Ground state of 13 particles with the Yukawa repulsion exp(−2r)/r on an open cylinder

13 identical classical particles lie on the cylinder ρ = 1, 0 ≤ z ≤ 8 (ρ is the distance from the z axis). Each of the 78 pairs adds v = exp(−2r)/r, with r the straight-line distance. Enclose the lowest energy E₀ over all configurations.

Bounds are rounded outwards (lower ones down, upper ones up). Gaps come from the printed bounds, and shares of the gap are rounded so that they add up.

The tangent in r² at r = 6.07 gives v ≥ 6.6615×10⁻⁶ − 1.5692×10⁻⁷r² (rounded outwards). All points lie in a ball of squared radius 17, so Σ_pairs r² ≤ 2873, and E₀ ≥ 6×10⁻⁵. A regular 13-gon at ρ = 1 has the distances 0.479, 0.929, 1.326, 1.646, 1.87, 1.985. Unrounded, they give v = 0.802, 0.168, 0.0531, 0.0226, 0.0127, 0.00950, so E₀ ≤ 13.9.

The best of 600 numerical descents (point group Cs), with its particles grouped by place on the meridian, and with distances and energies from the unrounded positions:
particles | ρ | z | azimuths φ (°) | nearest r | Σv within
3 | 1 | 0 | 0 122 244 | 1.69 to 1.75 | 0.05442
2 | 1 | 1.928 | 45 199 | 1.949 | 0.01041
1 | 1 | 3.194 | 302 | 2.013 | 0
1 | 1 | 3.665 | 122 | 2.042 | 0
2 | 1 | 4.973 | 19 225 | 1.947 | 0.01047
1 | 1 | 6.304 | 122 | 2.046 | 0
1 | 1 | 6.737 | 302 | 1.986 | 0
2 | 1 | 8 | 42 202 | 1.969 | 0.00990
Pairs between rows add 0.17051. The total, verified and rounded up, gives E₀ ≤ 0.2558.

Let K(x, x′) = Σ_m K_m(s, s′) cos m(φ − φ′), s being the place on the meridian. If each K_m is a positive semidefinite form in a few functions of s, then Σ_ij K, with i = j included, is a sum of squares. Subtracting it and sharing the one-body terms among the pairs gives E₀ ≥ 78 min [v − 2K(x, x′) + W(x) + W(x′)] with W = −K(x, x)/12. With functions adapted to the trial configuration above, a semidefinite program picks K at sampled positions, and the minimum is then bounded rigorously on small cells that cover all positions. Its dual, the relaxed optimum, is a pair distribution that no configuration need have. The table gives its (uncertified) particle count and mean z in zones cut midway between the rows above. Gaps are relative to 13a|v′(a)| = 0.661, with a = 1.95 the median nearest distance.
functions for m = 0, 1, … | relaxed optimum | lower bound | gap | seconds
5 2 | 2.61 at 0.24, 1.97 at 1.45, 0.66 at 3.09, 1.88 at 3.89, 1.94 at 4.96, 0.03 at 5.98, 1.4 at 6.88, 2.51 at 7.91 | 0.108 | 22% | 6.7
7 4 1 | 2.94 at 0.05, 2.29 at 2.08, 0.18 at 3.12, 1.94 at 3.96, 0.4 at 5.16, 2.15 at 5.91, 0.15 at 7.19, 2.95 at 7.99 | 0.1794 | 12% | 6.2
9 7 5 | 2.6 at 0.03, 2.21 at 1.88, 0.78 at 3.01, 1.6 at 3.93, 1.16 at 4.97, 1.97 at 6.15, 0.07 at 6.76, 2.61 at 7.98 | 0.2402 | 2.4% | 7.6
12 10 9 6 2 | 2.51 at ≈0, 2.09 at 1.76, 1.65 at 3.22, 0.41 at 3.87, 1.8 at 4.79, 2.02 at 6.25, 0.01 at 6.68, 2.51 at 8 | 0.2454 | 1.6% | 7.5
13 12 12 12 10 7 2 | 2.49 at ≈0, 2.03 at 1.73, 1.85 at 3.23, 0.15 at 3.67, 1.95 at 4.76, 2.01 at 6.27, 0.03 at 6.78, 2.49 at 8 | 0.2474 | 1.3% | 16

Of the best kernel's gap of 0.0084 (with shares from unrounded values), 59% is the trial's Σ_ij K, led by m = 0 (38%), m = 2 (10%), m = 4 (5%) and m = 1 (4%). Passing from sampled positions to whole cells loses 6%, and the rest is pairs above the minimum.

The number n of particles with 3.5 < z < 4.5 is 1 in the trial and 0.11 in the best kernel's relaxed optimum. Adding up the table's zones by their means would give 0.15, but the cut runs through a zone. Once n is fixed, pairs with two, one or no particles there can have separate minima. For n = 1 a new kernel gives 12 × 0.0031899 + 66 × 0.0031713 ≥ 0.2475. One more kernel is made for n = 0 and one for n = 2 to 13 together (47 s in all), and each n takes the best bound from any kernel, the earlier ones included:
n | E, at least
0 | 0.2474
1 | 0.2475
2 | 0.2479
3 | 0.2487
4 | 0.2494
5 | 0.2500
6 | 0.2506
7 | 0.2511
8 | 0.2515
9 | 0.2519
10 | 0.2523
11 | 0.2526
12 | 0.2528
13 | 0.2530
No value of n is ruled out. In all, 0.2474 ≤ E₀ ≤ 0.2558, a gap of 1.3% against the tangent's 39%.